Three protons and three neutrons in the 0d5/2 shell with a schematic force: bounds on the lowest I = 4, T = 0 level

Three protons and three neutrons occupy one j = 5/2 orbit, a finite basis of 12 states. In MeV,
H = −n₀ + n₁ + 3 n₂ − n₃ − 3 n₄ + 3 n₅,
where n_J counts the pairs of angular momentum J = 0, …, 5 (isospin 1 for even J, 0 for odd). Bound E, the lowest of the two levels with total spin I = 4 and isospin T = 0.

Bounds are rounded outwards (lower ones down, upper ones up). Gaps and percentages come from the printed numbers.

⟨H⟩ depends only on the mean n_J ≥ 0, so minimizing it under any conditions that every state obeys bounds E from below. There are 6·5/2 = 15 pairs, so E ≥ 15·(−3) = −45. Written as a sum over pairs, T² fixes Y = n₀ + n₂ + n₄ at T(T + 1)/2 + 3·6·4/8 = 9. Likewise I² fixes X = 2 n₁ + 6 n₂ + 12 n₃ + 20 n₄ + 30 n₅ at I(I + 1) + 6·4·j(j + 1) = 20 + 210 = 230. These sum rules give −30.80, at n₀ = 11/10, n₃ = 6 and n₄ = 79/10.

The square of the rank-k multipole operator (k = 2, …, 5) can't be negative. Recoupled into pairs, it is G_k = 6 + 2 Σ R_k(J) n_J ≥ 0, with R_k(J) = −6(−1)^J{5/2 5/2 J; 5/2 5/2 k} (a 6j symbol). The isovector one (k ≥ 1) is G′_k = 18 + 2 (Σ_(J even) − 3 Σ_(J odd)) R_k(J) n_J ≥ 0. The SO(5) quasi-spin Casimir gives n₀ = [(6 − v)(12 − v)/4 + t(t + 1)]/6 at seniority v and reduced isospin t. State counting allows (v, t) = (4, 1) and (6, 0), with n₀ = 1 and 0, so n₀ ≤ 1.

Of these 10 inequalities the minimum violates three. Each step imposes the violated one that raises the bound most.
1. G₂ = 6 + (70 n₀ + 46 n₁ + 7 n₂ − 29 n₃ − 35 n₄ + 25 n₅)/35 is −4.67 there. Imposing G₂ ≥ 0 gives E ≥ −24.42, at n₀ = 23/11, n₃ = 485/99, n₄ = 76/11 and n₅ = 109/99. In its place, G′₃ (which was −4.9) would give −29.76 and n₀ ≤ 1 would give −30.60.
2. G₃ = 6 − (210 n₀ + 66 n₁ − 87 n₂ − 79 n₃ + 95 n₄ − 25 n₅)/105 is −16/33 there. Imposing G₃ ≥ 0 gives E ≥ −23.12, at n₀ = 89/45, n₂ = 2/9, n₃ = 131/27, n₄ = 34/5 and n₅ = 31/27. In its place, n₀ ≤ 1 would give −24.21 and G′₃ (which was −4.3) would give −24.31.
3. Imposing n₀ ≤ 1 gives E ≥ −20.94, at n₀ = 1, n₁ = 44/35, n₂ = 4/7, n₃ = 167/45, n₄ = 52/7 and n₅ = 65/63. In its place, G′₃ (which was −3.7) would give −21.92.
Now all 10 hold. The linear program's multipliers give a certificate, in which no term after the first is negative in this sector. Using Σ n_J = 15,
H = −6593/315 + (281/108) G₂ + (43/20) G₃ + (47/21) (1 − n₀) + (32/21) (Y − 9) + (191/3150) (X − 230) ≥ −6593/315.
Leaving out one group at a time, the linear program falls to −29.76 without the even-rank G_k, to −24.21 without the odd-rank G_k and to −21.92 without seniority, and can spare the G′_k.

Trial states in this sector bound E from above. One of greatest G₂, with n_J ≈ 1.00, 0.91, 4.18, 1.44, 3.82, 3.65, gives E ≤ 10.49. The best I = 4, T = 0 vector in 24 determinants (70 ms), with n_J ≈ 0, 1.06, 4.18, 2.33, 4.82, 2.62, gives E ≤ 4.65. The best vector's excess of 25.59 MeV over −20.94 comes from the certificate's terms (multiplier times value in the unrounded state), led by (43/20)·6.81 for G₃ (57%), (281/108)·3.34 for G₂ (34%) and (47/21)·1.00 for (1 − n₀) (9%).

For O of the form a†a†a† (T1) or a†a†a (T2), the three-body terms of O†O + OO† ≥ 0 cancel, which leaves 25 matrix conditions on the n_J, of size ≤ 6. Step 3 violates 13, above all T2 at rank 1/2 and isospin 1/2. That one implies −79 n₀ + 53 n₁ + 188 n₂ + 40 n₃ − 95 n₄ + 70 n₅ ≥ 0, where step 3 has −390, and this cut alone gives −13.02. With all 25, a minimum (uncertified) has n_J ≈ 0.27, 1.52, 2.00, 3.00, 6.73, 1.48.
conditions | E ≥ | gap | time
sum rules | −30.80 | 591% | <1 ms
linear program | −20.94 | 427% | 1 ms
+ T1 | −12.43 | 285% | 20 ms
+ T2 | −11.49 | 269% | 40 ms
Gaps to the upper bound are shares of the 6 MeV spread of the pair energies. So −11.49 ≤ E ≤ 4.65 MeV, with the lower bound from the T2 row, whose own certificate isn't printed.

Adding ⟨H⟩ ≤ 4.65 and extremizing each n_J encloses its mean in the true lowest state.
J | linear program | + T1, T2
0 | 0.00 to 1.00 | 0.00 to 1.00
1 | 0.00 to 2.92 | 0.16 to 2.24
2 | 0.57 to 4.67 | 1.95 to 4.40
3 | 0.31 to 4.45 | 0.96 to 3.57
4 | 4.03 to 8.08 | 4.17 to 7.00
5 | 0.91 to 3.42 | 1.47 to 3.31